He⁺ in a spherical cavity with a screening cloud: local-energy bounds

In atomic units, H = −½∇² − 2/r + 1 − (4/27)r² acts in the 3D continuum region r < 1.5, with ψ = 0 at r = 1.5. The terms after the first two are the potential of a uniform cloud of charge −1 that fills the ball. Bound E, the second level with ℓ = 0, from both sides. Levels are counted within that sector.

Bounds, including intermediate ones, are rounded outwards (lower ones down, upper ones up). Gaps and shortfalls come from the printed numbers.

The terms 1 − (4/27)r² are at least 2/3. Removing the wall at r = 1.5 lowers every level, to the Coulomb level n = 2, so E ≥ −2²/(2·2²) + 2/3 ≥ 0.1666. A share 0.48 of the kinetic energy holds −2/r above its level n = 1, −2/0.48. The other 0.52 sees the empty cavity, whose second level exceeds 8.772, so E ≥ 0.52·8.772 − 2/0.48 + 2/3 ≥ 1.061. The tangent 2/r ≤ (1/8)/r² + 8 turns the empty cavity's Bessel order 1/2 into 0. That function's second positive zero exceeds 5.52, so E ≥ 5.52²/4.5 − 8 + 2/3 ≥ −0.5622.

Put r = 1.5x and write the radial function as f(x). On 0 < x < 1,
  Hf = [−2x f″ − 4f′ − (12 − 9x + 3x³)f]/(9x).
The boundary condition is f(1) = 0. Any such f with one simple node and a bounded local energy e = Hf/f is the second eigenfunction of H − e, with eigenvalue 0, so E lies between the extremes of e. The node is put at x = 5/12. For e to stay finite, f needs f′(0) = −3f(0) (the cusp), f″(1) = −2f′(1) and f″(5/12) = −(24/5)f′(5/12).

The simplest choice is f = 23125 − 69375x − 13425x² + 163535x³ − 137268x⁴ + 33408x⁵ = (1 − x)(5 − 12x)(4625 + 1850x − 7495x² + 2784x³). Then e = (80115 − 20150x − 38246x² + 6502x³ + 7495x⁴ − 2784x⁵)/(13875 + 5550x − 22485x² + 8352x³), which is least near x = 0.44 and greatest at x = 1, so 5.09 ≤ E ≤ 6.23.

Degree 6 allows:
  f = (1 − x)(5 − 12x)(525 + 210x − 779x² + 144x³ + 96x⁴) = 2625 − 7875x − 1165x² + 16483x³ − 11316x⁴ + 96x⁵ + 1152x⁶,
  f′ = −7875 − 2330x + 49449x² − 45264x³ + 480x⁴ + 6912x⁵,
  f″ = −2330 + 98898x − 135792x² + 1920x³ + 34560x⁴,
  9x·Hf = 132105x − 452487x² + 236484x³ + 302004x⁴ − 196269x⁵ − 62409x⁶ + 44316x⁷ − 288x⁸ − 3456x⁹,
  e = (8807 − 222x − 6126x² − 162x³ + 1067x⁴ − 144x⁵ − 96x⁶)/(1575 + 630x − 2337x² + 432x³ + 288x⁴).
Expand both polynomials in x^j(1 − x)^(6 − j):
j | numerator | denominator | ratio
0 | 8807 | 1575 | 5.592
1 | 52620 | 10080 | 5.220
2 | 124869 | 24438 | 5.110
3 | 149254 | 28884 | 5.167
4 | 93710 | 17487 | 5.359
5 | 28732 | 5124 | 5.607
6 | 3124 | 588 | 5.313
The denominators are positive, so f has no other zero and e is a weighted mean of the ratios. Rows 2 and 5, rounded outwards, prove 5.109 ≤ E ≤ 5.608. Subdivision sharpens that to 5.209 ≤ E ≤ 5.592, with e least near x = 0.39.

Degree 7 does better:
  f = (1 − x)(5 − 12x)(525 + 210x − 649x² − 260x³ + 514x⁴ − 144x⁵) = 2625 − 7875x − 515x² + 12253x³ − 798x⁴ − 12578x⁵ + 8616x⁶ − 1728x⁷,
  f′ = −7875 − 1030x + 36759x² − 3192x³ − 62890x⁴ + 51696x⁵ − 12096x⁶,
  f″ = −1030 + 73518x − 9576x² − 251560x³ + 258480x⁴ − 72576x⁵,
  9x·Hf = 124305x − 358767x² − 127626x³ + 898158x⁴ − 578445x⁵ − 59817x⁶ + 100674x⁷ + 22182x⁸ − 25848x⁹ + 5184x¹⁰,
  e = (8287 + 4258x − 13920x² + 2330x³ + 2767x⁴ − 172x⁵ − 514x⁶ + 144x⁷)/(1575 + 630x − 1947x² − 780x³ + 1542x⁴ − 432x⁵).
Expand both polynomials in x^j(1 − x)^(7 − j):
j | numerator | denominator | ratio
0 | 8287 | 1575 | 5.262
1 | 62267 | 11655 | 5.343
2 | 185655 | 34908 | 5.318
3 | 286645 | 54060 | 5.302
4 | 248092 | 46677 | 5.315
5 | 120806 | 22569 | 5.353
6 | 30720 | 5712 | 5.378
7 | 3180 | 588 | 5.408
Rows 0 and 7, rounded outwards, prove 5.261 ≤ E ≤ 5.409.

The next level in the sector is Δ ≈ 10.5 higher. Polynomials that share a numerical solution's node, near x = 0.4161, are fitted to flatten e about its energy. Checked exactly, they give:
degree | lower | upper | gap/Δ | seconds
7 | 5.319 | 5.344 | 0.0024 | 0.02
9 | 5.33232 | 5.33265 | 3.1e-5 | 0.02
11 | 5.3324886 | 5.3324913 | 2.6e-7 | 0.03

At E ≈ 5.332 the eigenfunction's series begins 1 − 3x − 0.249x² + 5.00x³ − 1.33x⁴ − 2.83x⁵, and f/2625 begins 1 − 3x − 0.196x² + 4.67x³ − 0.304x⁴ − 4.79x⁵. The printed f of degree 7 has ⟨r⟩ ≈ 0.7833, against 0.7833 for the eigenfunction (both uncertified). Its bounds are 0.014 Δ apart, while its mean energy is only 1.2e-6 Δ above E (from unrounded values). With the node held at 5/12, the fit of degree 11 gives only 5.304 ≤ E ≤ 5.347, a gap of 0.0041 Δ. The comparison bounds fall short of the best upper bound by 0.49 Δ (free atom), 0.41 Δ (shared kinetic energy) and 0.56 Δ (inverse-square tangent).

Local-energy bounds on the lowest level at four values of ℓ:
ℓ | lower | upper
0 | −0.757 | −0.756
1 | 2.811 | 2.812
2 | 6.030 | 6.031
3 | 9.655 | 9.656
So E lies above the lowest levels of ℓ = 0 and 1, and below every level of ℓ = 2 and 3.